The head of the 3 ← 0 band of ²⁹Si¹³⁰Te

For the ¹Σ⁺ state of ²⁹Si¹³⁰Te, let ρ = r/(2.295 Å) > 0 be the scaled bond length and z = 1 − 1/ρ. At rotational quantum number J, in cm⁻¹,

H_J = 0.1351(−d²/dρ² + J(J + 1)/ρ²) + V, V = 412200z² − 452000z³ − 714000z⁴ − 338000z⁵ + 29000000z⁶.

The constant B = 0.1351 belongs to the reduced mass 23.692 u. V was fitted to CCSD(T)/def2-TZVPP energies from 2.06 to 2.60 Å (rms error 2 cm⁻¹ about its unrounded minimum) and made to keep a single well outside that range; the rounded numbers define H_J.

Its eigenvalues are E(v, J), v = 0, 1, …. The R branch has lines R(J) = E(3, J + 1) − E(0, J). Find a J at which they stop rising and turn back, and prove it. All claims are about this model, not about experiment.

Bounds, including derived ones, are rounded outwards (lower ones down, upper ones up). Widths come from the rounded bounds, not all of which are printed.

An uncertified grid solution has rotational constants B₀ = 0.134856 and B₃ = 0.133379. With m = J + 1 the lines are then near 1398.34 + 0.268235m − 0.001477m², highest at J ≈ 89.8. The centrifugal term −4Dm³, with D = 0.1351²/412200 = 4.43×10⁻⁸, moves this to 88.4, and the grid's own lines peak at J = 88. A proof needs opposite signs for

R(88) − R(87) = E(3, 89) − E(3, 88) − E(0, 88) + E(0, 87),
R(89) − R(88) = E(3, 90) − E(3, 89) − E(0, 89) + E(0, 88).

Upper bounds alone decide neither. Sharp lower bounds up to v = 3 need a rough one on v = 4. Sturm's theorem gives V ≥ 340000(z − 0.0011)² − 3 on z < 1. This Kratzer potential has the exact levels 340000·0.9989²·(1 − g/n²) − 3, with g = 340000/0.1351 = 2516654.33 and n = v + ½ + √(g + (J + ½)²). Hence E(4, 87) ≥ 2933.7 (n = 1593.307912), E(4, 88) ≥ 2957.1 (n = 1593.363298), E(4, 89) ≥ 2980.7 (n = 1593.419312) and E(4, 90) ≥ 3004.6 (n = 1593.475953).

At J = 89, the 4 functions ρ^(1726.9 + k) exp(−1715ρ), k = 0, 1, 2, 3, have Ritz values θ = 1312.9139, 1778.0674, 2240.3327, 2699.8208, rounded up. The residuals (H − θᵢ)φᵢ of the Ritz vectors have the Gram matrix

G ≈ [1.89629, −15.1221, 0.355632, 2.36146; −15.1221, 122.382, −23.6408, −0.267459; 0.355632, −23.6408, 305.300, −55.4479; 2.36146, −0.267459, −55.4479, 599.183].

The distances to 2980.7 are d = 1667.79, 1202.63, 740.367, 280.879. Lehmann's lower bounds are the eigenvalues of the matrix form of Temple's formula,

θᵢδᵢⱼ − Gᵢⱼ/√(dᵢdⱼ) ≈ [1312.9127, 0.0107, −0.0003, −0.0035; 0.0107, 1777.9655, 0.0251, 0.0005; −0.0003, 0.0251, 2239.9203, 0.1216; −0.0035, 0.0005, 0.1216, 2697.6875],

namely E(0, 89) ≥ 1312.9127, E(1, 89) ≥ 1777.9655, E(2, 89) ≥ 2239.9202 and E(3, 89) ≥ 2697.6875.

The table's first two rows take their upper bounds from ρ^1726.9 to ρ^1729.9, times exp(−1715ρ), and each later row adds one power at either end. Widths of enclosures are relative to 2B = 0.2702, the spacing of lines near the band's origin. Bounds that are not printed are kept to 7 decimals. Lehmann's times leave out optimizing the Kratzer potential and the exponents.

lower bounds | width of E(0, 89) | width of E(3, 89) | R(88) − R(87) | R(89) − R(88) | time
Kratzer | 9920% | 52400% | [−169, 169] | [−169, 169] | 200 ms
Lehmann, 4 functions | 0.44% | 790% | [−2.2, 2.2] | [−2.2, 2.2] | 20 ms
Lehmann, 6 functions | 0.0017% | 777% | [−2.1, 2.2] | [−2.1, 2.1] | 30 ms
Lehmann, 8 functions | 3.7×10⁻⁵% | 0.68% | [−0.0007, 0.0031] | [−0.0038, 0.0000] | 30 ms
Lehmann, 10 functions | 3.7×10⁻⁵% | 0.025% | [0.00109, 0.00124] | [−0.00201, −0.00186] | 40 ms
Lehmann, 12 functions | 3.7×10⁻⁵% | 0.00022% | [0.0011669, 0.0011682] | [−0.0019318, −0.0019304] | 50 ms

Both signs are first decided with 10 functions. The last row gives

J | E(0, J) | E(3, J + 1) | R(J)
87 | [1265.4200535, 1265.4200536] | [2675.7713985, 2675.7713990] | [1410.3513449, 1410.3513455]
88 | [1289.0336745, 1289.0336746] | [2699.3861870, 2699.3861876] | [1410.3525124, 1410.3525131]
89 | [1312.9128322, 1312.9128323] | [2723.2634136, 2723.2634142] | [1410.3505813, 1410.3505820]

So the R branch of ²⁹Si¹³⁰Te turns back at J = 88, about 12.0 cm⁻¹ above the band's origin. The rigid estimate 89.8 is 2 lines too late, and the corrected one, 88.4, names the right line.

Gaps and ratios use the printed bounds unless stated. Intermediate decimals and uncertified values are each rounded from full precision.